Two-electron density-matrix bounds for the pentadienyl radical (C₅H₇), (11e, 11o)

The model geometry is planar C2v, with these bond lengths in Å: C1–C2, C4–C5 1.35; C2–C3, C3–C4 1.40; C1–H1, C5–H6 1.08; C1–H2, C5–H7 1.08; C2–H3, C4–H5 1.08; C3–H4 1.08. Angles: C4–C3–C2 124°, C1–C2–C3 124°, H3–C2–C3 117°, H1–C1–C2 121°, H2–C1–C2 122°. Dihedrals: C4–C3–C2–C1 180°, H1–C1–C2–C3 0°. H is the Coulomb Hamiltonian of 11 electrons in the 11 natural orbitals of a ²B₁ CASSCF/cc-pVDZ solution, with 13 inner orbitals (7 a₁, 6 b₂) kept full. This finite model is defined by its integrals in double precision, and its lower bounds say nothing about the continuum.

Orbitals (C2v labels; main atomic weights):
1 (a₁): σ(C–C, C–H); C3 2s 45%, C2/C4 2p 37%
2 (b₂): σ(C2–C3, C3–C4); C3 2p 50%, C2/C4 2p 37%
3 (a₁): σ(C3–H4); C3 2p 50%, H4 1s 39%
4 (b₁): π(C–C); C2/C4 2p 50%, C3 2p 30%
5 (a₂): π(C1–C2, C4–C5); C1/C5 2p 50%, C2/C4 2p 49%
6 (b₁): nonbonding π; C1/C5 2p 60%, C3 2p 38%
7 (a₂): π*(C1–C2, C4–C5); C2/C4 2p 50%, C1/C5 2p 49%
8 (b₁): π*(C–C); C2/C4 2p 50%, C3 2p 31%
9 (a₁): σ*(C–C, C–H); C3 2s 43%, H4 1s 33%
10 (a₁): σ*(C–C, C–H); C3 2p 38%, C2/C3/C4 2s 20%, H4 1s 20%
11 (b₂): σ*(C2–C3, C3–C4); C3 2p 45%, C2/C4 2p 28%

The determinant Φ with occupations |22222100000⟩ and unpaired spins up lies at −193.3480 hartree. E is H's lowest doublet eigenvalue, in millihartree (mEh) from there, and −E will be called the correlation energy. How closely does each positivity condition bound E, and what does it forbid?

Energy bounds are rounded outwards (lower ones down, upper ones up). The gaps and percentages that follow come from the printed numbers, and are rounded down where marked ≥.

⟨H⟩ is linear in the one- and two-electron density matrices (the moments), so its minimum under conditions that every state obeys is a lower bound, here certified in interval arithmetic. The minimizing moments are called the optimum. With annihilators a, occupations n = a†a and their total N, ⟨B†B⟩ ≥ 0 for any linear combination B of monomials aa (D), a†a† (Q) or a†a (G). For aaa (T1) or a†aa (T2), the three-electron terms cancel in ⟨B†B + BB†⟩ ≥ 0. With S_z = S = 1/2, the sum rules are ⟨X(N↑ − 6)⟩ = ⟨X(N↓ − 5)⟩ = ⟨XS₊⟩ = 0 for X = 1 or a†a. They fix 15 ↑↑, 30 ↑↓ and 10 ↓↓ electron pairs, and 10, 30 and 15 hole pairs. The 2,769 distinct moments fill blocks of these sizes.
operators | A₁ | A₂ | B₁ | B₂
D, Q, ΔS_z = 0 | 33 | 28 | 32 | 28
D, Q, ΔS_z = ±1 | 11 | 14 | 16 | 14
G, ΔS_z = 0 | 66 | 56 | 64 | 56
G, ΔS_z = ±1 | 33 | 28 | 32 | 28
T1, ΔS_z = ±1/2 | 148 | 152 | 153 | 152
T1, ΔS_z = ±3/2 | 36 | 44 | 41 | 44
T2, ΔS_z = ±1/2 | 488 | 478 | 492 | 478
T2, ΔS_z = ±3/2 | 148 | 152 | 153 | 152

H couples Φ by V = 84 mEh to a function with occupations |22221110000⟩ that lies Δ = 417 above it, so those two alone reach about Δ/2 − √(V² + Δ²/4) = −16. Full CI (26,176 ²B₁ functions) gives a state Ψ with the leading weights |22222100000⟩ 0.850, |22221110000⟩ 0.049, |22212101000⟩ 0.017, |22220120000⟩ 0.016, |22211111000⟩ 0.013, |22211210000⟩ 0.0033 and occupations 1.985, 1.980, 1.978, 1.938, 1.884, 1.001, 0.119, 0.059, 0.021, 0.018, 0.017. Ψ proves E ≤ −143.854 and is numerically exact, so a lower bound's gap to that is its own slack. Among cheaper upper bounds, CISD (264 functions) gives −130.2, CISDT (1,868 functions) gives −137.7 and CISDTQ (6,914 functions) gives −143.35, with excitations counted by orbital occupations.

In the ladder, Pauli caps each spin orbital at one electron. An eigenvalue is the least value of a condition's mean square over B with coefficients of norm 1, and the last column has those below −10⁻⁵ of the next two conditions, at each optimum.
conditions | E ≥ | gap | gap over −E | seconds | eigenvalues
D | −7234 | 7090.146 | 4929% | 5.6 | Q −4.4, G −24
D+Pauli | −5320 | 5176.146 | 3598% | 5.7 | Q −1.0, G −8.1
DQ | −1714 | 1570.146 | 1091% | 5.3 | G −3.6, T1 −0.48
DG | −178.3 | 34.446 | 24% | 6.7 | Q −0.033, T1 −0.033
DQG | −172.5 | 28.646 | 20% | 7.1 | T1 −0.011, T2 −0.021
DQG+T1 | −154.71 | 10.856 | 7.5% | 14 | T2 −0.0045
DQG+T2 | −144.714 | 0.860 | 0.60% | 107 | T1 −0.00005
DQG+T1+T2 | −144.712 | 0.858 | 0.60% | 120 | –

D alone lets orbital 2 [σ(C2–C3, C3–C4)] hold 5.25 electrons, and Pauli closes 27% of the D gap.

The D+Pauli optimum violates Q, for example on orbital 5 [π(C1–C2, C4–C5)]. For B = a†₅↑a†₅↓, B†B = (1−n₅↑)(1−n₅↓) = 1 − n₅↑ − n₅↓ + n₅↑n₅↓ has the mean 0.021 in Ψ, but −0.979 in that optimum. In all, Q closes 70% of the D+Pauli gap. Imposing this inequality alone gives E ≥ −5198, or 3.4% of the gain from Q.

The DQ optimum violates G, for example on orbitals 6 [nonbonding π] and 8 [π*(C–C)]. Take B₁ = a†₆↑a₈↑ and B₂ = a†₈↓a₆↓.
rounded mean of | Ψ | DQ
B₁†B₁ = (1−n₆↑)n₈↑ = n₈↑ − n₆↑n₈↑ | 0.018 | −0.085
B₂†B₂ = n₆↓(1−n₈↓) = n₆↓ − n₆↓n₈↓ | 0.055 | −0.094
B₁†B₂ = a†₈↑a₆↑a†₈↓a₆↓ = a†₈↑a†₈↓a₆↓a₆↑ | −0.001 | −0.499
The last column's −0.094 for B₂ is already impossible, and the cross term makes it worse. For B = B₁ + B₂, ⟨B†B⟩ = −0.085 − 0.094 − 2×0.499 = −1.177, against 0.071 in Ψ. In all, G closes 98% of the DQ gap. Imposing this 2×2 block alone gains next to nothing. All of G on these 2 orbitals gains next to nothing.

The DG optimum violates Q, for example on orbitals 1 [σ(C–C, C–H)], 2 [σ(C2–C3, C3–C4)], 5 [π(C1–C2, C4–C5)], 6 [nonbonding π] and 7 [π*(C1–C2, C4–C5)]. Take B₁ = a†₆↓a†₇↑, B₂ = a†₅↓a†₆↑ and B₃ = a†₁↓a†₂↑.
rounded mean of | Ψ | DG
B₁†B₁ = (1−n₆↓)(1−n₇↑) = 1 − n₆↓ − n₇↑ + n₆↓n₇↑ | 0.904 | 0.909
B₂†B₂ = (1−n₅↓)(1−n₆↑) = 1 − n₅↓ − n₆↑ + n₅↓n₆↑ | 0.037 | 0.040
B₃†B₃ = (1−n₁↓)(1−n₂↑) = 1 − n₁↓ − n₂↑ + n₁↓n₂↑ | 0.002 | 0.008
B₁†B₂ = a₇↑a₆↓a†₅↓a†₆↑ = a†₅↓a†₆↑a₇↑a₆↓ | 0.173 | 0.184
B₁†B₃ = a₇↑a₆↓a†₁↓a†₂↑ = a†₁↓a†₂↑a₇↑a₆↓ | 0.008 | 0.059
B₂†B₃ = a₆↑a₅↓a†₁↓a†₂↑ = a†₁↓a†₂↑a₆↑a₅↓ | 0.001 | 0.000
For B = B₁ − 3B₂ − 3B₃, the last column gives ⟨B†B⟩ = 0.909 + 9×0.040 + 9×0.008 − 6×0.184 − 6×0.059 + 18×0.000 = −0.117, against 0.187 in Ψ. In all, Q closes 17% of the DG gap. Imposing this 3×3 block alone gains next to nothing. All of Q on these 5 orbitals gives E ≥ −178.1, or 3.4% of the gain from Q.

The DQG optimum violates T1, for example on orbitals 5 [π(C1–C2, C4–C5)], 6 [nonbonding π] and 7 [π*(C1–C2, C4–C5)]. Take B₁ = a₇↓a₇↑a₅↓ and B₂ = a₇↓a₆↓a₆↑ (braces are anticommutators).
rounded mean of | Ψ | DQG
{B₁†, B₁} = n₅↓n₇↑n₇↓ + (1−n₅↓)(1−n₇↑)(1−n₇↓) = 1 − n₅↓ − n₇↑ − n₇↓ + n₅↓n₇↑ + n₅↓n₇↓ + n₇↑n₇↓ | 0.0094 | 0.0044
{B₂†, B₂} = n₆↑n₆↓n₇↓ + (1−n₆↑)(1−n₆↓)(1−n₇↓) | 0.0053 | 0.0011
{B₁†, B₂} = [n₇↓ + (1−n₇↓)]a†₅↓a†₇↑a₆↓a₆↑ = a†₅↓a†₇↑a₆↓a₆↑ | −0.0020 | −0.0050
In the last column the cross term's size exceeds the Cauchy–Schwarz limit √(0.0044×0.0011) = 0.0022. For B = B₁ + B₂, ⟨B†B + BB†⟩ = 0.0044 + 0.0011 − 2×0.0050 = −0.0045, against 0.0107 in Ψ. In all, T1 closes 62% of the DQG gap. Imposing this 2×2 block alone gains next to nothing. All of T1 on these 3 orbitals gains next to nothing.

The DQG optimum violates T2, for example on orbitals 1 [σ(C–C, C–H)], 4 [π(C–C)], 6 [nonbonding π] and 10 [σ*(C–C, C–H)]. Take B₁ = a†₆↑a₁₀↑a₁↓ and B₂ = a†₄↑a₁₀↑a₁↓.
rounded mean of | Ψ | DQG
{B₁†, B₁} = n₁↓(1−n₆↑)n₁₀↑ + (1−n₁↓)n₆↑(1−n₁₀↑) = n₆↑ − n₁↓n₆↑ + n₁↓n₁₀↑ − n₆↑n₁₀↑ | 0.0058 | 0.0011
{B₂†, B₂} = n₁↓(1−n₄↑)n₁₀↑ + (1−n₁↓)n₄↑(1−n₁₀↑) | 0.0057 | 0.0000
{B₁†, B₂} = −[n₁↓n₁₀↑ − (1−n₁↓)(1−n₁₀↑)]a†₄↑a₆↑ = (1 − n₁↓ − n₁₀↑)a†₄↑a₆↑ | 0.0007 | 0.0025
In the last column B₂ has a mean square of about zero, which by Cauchy–Schwarz leaves no room for such a cross term. For B = B₁ − B₂, ⟨B†B + BB†⟩ = 0.0011 + 0.0000 − 2×0.0025 = −0.0039, against 0.0101 in Ψ. In all, T2 closes 97% of the DQG gap. Imposing this 2×2 block alone gains next to nothing. All of T2 on these 4 orbitals gains next to nothing.

T2 closes 92% of the DQG+T1 gap. Its eigenvalue −0.0045 at that optimum belongs to B = 0.46 a†₆↓a₈↓a₆↑ − 0.30 a†₇↑a₈↑a₅↑ − 0.22 a†₇↓a₈↓a₅↑ − 0.19 n₆↓a₆↑ + 0.15 n₈↓a₈↑ + …

The optima's moments, here and above, are uncertified. In this selection, n with no arrow counts both spins, and S is an orbital's spin.
rounded mean of | Ψ | DQG+T1+T2 | DQG+T1 | DQG | DQ
n₁ | 1.985 | 1.984 | 1.982 | 1.976 | 1.109
n₂ | 1.980 | 1.979 | 1.974 | 1.974 | 1.061
n₃ | 1.978 | 1.978 | 1.973 | 1.973 | 1.279
n₄ | 1.938 | 1.937 | 1.937 | 1.932 | 1.036
n₅ | 1.884 | 1.883 | 1.878 | 1.872 | 1.002
n₆ | 1.001 | 1.001 | 1.005 | 1.002 | 1.007
n₇ | 0.119 | 0.120 | 0.129 | 0.131 | 1.001
n₈ | 0.059 | 0.060 | 0.060 | 0.064 | 0.957
n₉ | 0.021 | 0.022 | 0.025 | 0.027 | 0.760
n₁₀ | 0.018 | 0.019 | 0.020 | 0.024 | 0.856
n₁₁ | 0.017 | 0.017 | 0.018 | 0.023 | 0.933
a†₇↑a†₇↓a₅↓a₅↑ | −0.124 | −0.124 | −0.124 | −0.124 | 0.020
a†₈↑a†₈↓a₄↓a₄↑ | −0.061 | −0.061 | −0.063 | −0.064 | 0.235
a†₉↑a†₉↓a₃↓a₃↑ | −0.053 | −0.054 | −0.060 | −0.071 | −0.044
S₅·S₆ | −0.024 | −0.025 | −0.026 | −0.029 | −0.023
S₆·S₇ | −0.024 | −0.025 | −0.025 | −0.027 | −0.032

So −144.712 ≤ E ≤ −143.854. CISD provably holds at least 130.2/172.5 ≥ 75.4% of the correlation energy by DQG, and 130.2/144.712 ≥ 89.9% by DQG+T1+T2.